Klein–Gordon levels of a spinless particle in the Hulthén potential, from both sides

In the continuum in two dimensions (ħ = c = 1, unit mass), (E − V)²ψ = (1 − ∇²)ψ with V = −0.06/(e^(0.05r) − 1). The less singular solution is taken at r = 0. Bound the lowest positive E for |m| = 2, |m| = 3 and |m| = 4. Errors are relative to the binding energy 1 − E.

Bounds are rounded outwards (lower ones down, upper ones up). Errors come from the printed numbers.

In each sector, and for any φ(r), completing a square gives 1 − ∇² ≥ M = 1 + φ′ + (2|m| + 1)φ/r − φ². A solution needs (E − V)² ≥ M somewhere, and V ≤ 0, so E ≥ inf L with L = V + √M. From above, a trial energy E < 1 is at or above the level once ⟨(E − V)²⟩ ≥ 1 + ⟨p²⟩ in some state, so any reduced radial function u gives E ≤ ⟨V⟩ + √(1 + ⟨p²⟩ − ⟨V²⟩ + ⟨V⟩²). From a simple start, and with coefficients from convex optimization, each step adds the term that does best and can be rounded and proved in interval arithmetic, with near ties going to the shorter formula. A few of the others, picked by rank, are compared with it, using unrounded and uncertified optima. The tables give L at a few radii, the lower bound's error, and the time to round and prove it. Errors are measured from the middle of a validated node count's interval.

Take |m| = 2. As V ≥ −1.2/r, N = ½ + √(4 − 1.44) ≈ 2.10000 gives E ≥ N/√(N² + 1.44) ≥ 0.868 (28%).
1. With φ = 0.56/r + 0.452, M = 1.9264/r² + 1.75376/r + 0.795696 and L ≥ 0.8918, tightest at r ≈ 3.1 and ∞.
2. Adding r e^(−0.2r) removes 87% of the error. That gain would be 98% as large with 1/(20 + r) and 53% with r/(400 + r²). With φ = 0.45/r + 0.443 + 0.0212r e^(−0.2r), M = 1.5975/r² + 1.8163/r + 0.803751 + 0.10812e^(−0.2r) − 0.0230232r e^(−0.2r) − 0.00044944r²e^(−0.4r) and L ≥ 0.89632, tightest at r ≈ 1.7 and 5.5.
3. Adding r/(20 + r) removes 36% of the error. That gain would be 95% as large with r/(400 + r²) and 22% with r/√(0.04 + r²). With φ = 0.41/r + 0.482 + 0.0081r e^(−0.2r) − 0.04r/(20 + r), φ′ + 5φ/r = 1.64/r² + 2.41/r + 0.00162(30 − r)e^(−0.2r) − 0.2(24 + r)/(20 + r)² and L ≥ 0.89656, tightest at r ≈ 1.4 and 4.6.
4. Adding r/(10 + r) removes 99% of the error. That gain would be 99.8% as large with r e^(−0.05r) and 59% with e^(−0.5r). With φ = 0.40003/r + 0.49532 − 0.0027r e^(−0.2r) − 0.155r/(20 + r) + 0.10155r/(10 + r), φ′ + 5φ/r = 1.60012/r² + 2.4766/r + 0.00054(r − 30)e^(−0.2r) − 0.775(24 + r)/(20 + r)² + 0.50775(12 + r)/(10 + r)² and L ≥ 0.8969876, tightest at r ≈ 2.9 and 7.0.
A node count gives 0.89699274 < E < 0.89699275.
step | L(1) | L(2.7) | L(4.7) | L(7.4) | L(10) | error | time
1 | 0.9454 | 0.8924 | 0.8942 | 0.8994 | 0.9027 | 5.0% | 60 ms
2 | 0.90024 | 0.89685 | 0.89643 | 0.89697 | 0.89948 | 0.65% | 0.1 s
3 | 0.89688 | 0.89675 | 0.89657 | 0.89736 | 0.89906 | 0.42% | 0.2 s
4 | 0.8969966 | 0.8969880 | 0.8969898 | 0.8969880 | 0.8970171 | 0.0050% | 0.5 s
u = r^(5/2) e^(−0.58r) has ⟨p²⟩ = 0.3364, ⟨V⟩ ≈ −0.249691 and ⟨V²⟩ ≈ 0.081603, so the root is about 1.147668 and E ≤ 0.89798 (0.96%). u = r^2.09 e^(−0.491r) has ⟨p²⟩ ≈ 0.347862958, ⟨V⟩ ≈ −0.253230096 and ⟨V²⟩ ≈ 0.088975140, so the root is about 1.150223152 and E ≤ 0.89699306 (0.00031%). The Schrödinger level, near 0.9132 with its rest mass, is too high by about 16%.

Take |m| = 3. As V ≥ −1.2/r, N = ½ + √(9 − 1.44) ≈ 3.24955 gives E ≥ N/√(N² + 1.44) ≥ 0.9380 (79%).
1. With φ = 0.9/r + 0.27, M = 4.59/r² + 1.404/r + 0.9271 and L ≥ 0.9616, tightest at r ≈ 7.8.
2. Adding r/(50 + r) removes 92% of the error. That gain would be 97% as large with e^(−0.02r). With φ = 0.251/r + 0.354 − 0.095r/(50 + r), M = 1.442999/r² + 2.300292/r + 0.874684 − 0.71231/(50 + r) + 0.06726r/(50 + r) + 0.095r/(50 + r)² − 0.009025r²/(50 + r)² and L ≥ 0.96508, tightest at r ≈ 9.1.
3. Adding e^(−0.05r) removes 99.8% of the error. That gain would be 99% as large with r e^(−0.02r). With φ = 0.25046/r + 0.3882 − 0.14217r/(50 + r) − 0.0426947e^(−0.05r), φ′ + 7φ/r = 1.50276/r² + 2.7174/r − 0.14217(400 + 7r)/(50 + r)² + 0.002134735(r − 140)e^(−0.05r)/r and L ≥ 0.96539904, tightest at r ≈ 6.8 and 15.
A node count gives 0.965399522 < E < 0.965399523.
step | L(4) | L(6.8) | L(10) | L(15) | L(20) | error | time
1 | 0.9800 | 0.9622 | 0.9627 | 0.9666 | 0.9695 | 11% | 50 ms
2 | 0.96667 | 0.96527 | 0.96510 | 0.96553 | 0.96608 | 0.92% | 0.1 s
3 | 0.96540265 | 0.96539905 | 0.96539935 | 0.96539905 | 0.96540049 | 0.0014% | 0.3 s
u = r^(7/2) e^(−0.36r) has ⟨p²⟩ = 81/625 = 0.1296, ⟨V⟩ ≈ −0.0961866 and ⟨V²⟩ ≈ 0.0117076, so the root is about 1.0616705 and E ≤ 0.965484 (0.24%). u = r^3.21 e^(−0.334r) has ⟨p²⟩ ≈ 0.13279102, ⟨V⟩ ≈ −0.09761651 and ⟨V²⟩ ≈ 0.01231450, so the root is about 1.06301717 and E ≤ 0.9654007 (0.0034%).

Take |m| = 4. As V ≥ −1.2/r, N = ½ + √(16 − 1.44) ≈ 4.31576 gives E ≥ N/√(N² + 1.44) ≥ 0.9634 (230%).
1. With φ = 1.7/r + 0.16, M = 10.71/r² + 0.896/r + 0.9744 and L ≥ 0.9862, tightest at r ≈ 14.
2. Adding r e^(−0.05r) removes 94% of the error. That gain would be 99% as large with r/(400 + r²). With φ = 0.69/r + 0.149 + 0.00992r e^(−0.05r), M = 5.0439/r² + 1.13538/r + 0.977799 + 0.0855104e^(−0.05r) − 0.00345216r e^(−0.05r) − 0.0000984064r²e^(−0.1r) and L ≥ 0.98875, tightest at r ≈ 10 and 21.
3. Adding r/(50 + r) removes 42% of the error. That gain would be 67% as large with 1/√r. With φ = 0.3/r + 0.234 + 0.00428r e^(−0.05r) − 0.085r/(50 + r), φ′ + 9φ/r = 2.4/r² + 2.106/r + 0.000214(200 − r)e^(−0.05r) − 0.085(500 + 9r)/(50 + r)² and L ≥ 0.988813, tightest at r ≈ 8.3 and 19.
A node count gives 0.98889998 < E < 0.98889999.
step | L(8) | L(13) | L(19) | L(26) | L(40) | error | time
1 | 0.9977 | 0.9865 | 0.9875 | 0.9898 | 0.9924 | 24% | 50 ms
2 | 0.98909 | 0.98882 | 0.98877 | 0.98887 | 0.99028 | 1.4% | 0.1 s
3 | 0.988818 | 0.988856 | 0.988813 | 0.988953 | 0.989748 | 0.78% | 0.2 s
u = r^(9/2) e^(−0.26r) has ⟨p²⟩ = 0.0676, ⟨V⟩ ≈ −0.0440470 and ⟨V²⟩ ≈ 0.0024796, so the root is about 1.0329862 and E ≤ 0.988940 (0.36%). u = r^4.11 e^(−0.237r) has ⟨p²⟩ ≈ 0.06740462, ⟨V⟩ ≈ −0.04396072 and ⟨V²⟩ ≈ 0.00252862, so the root is about 1.03286424 and E ≤ 0.9889036 (0.033%).

Without the node counts, the best bounds above put the steps from one of these levels to the next between 0.0684059 and 0.0684131, and between 0.023412 and 0.023505.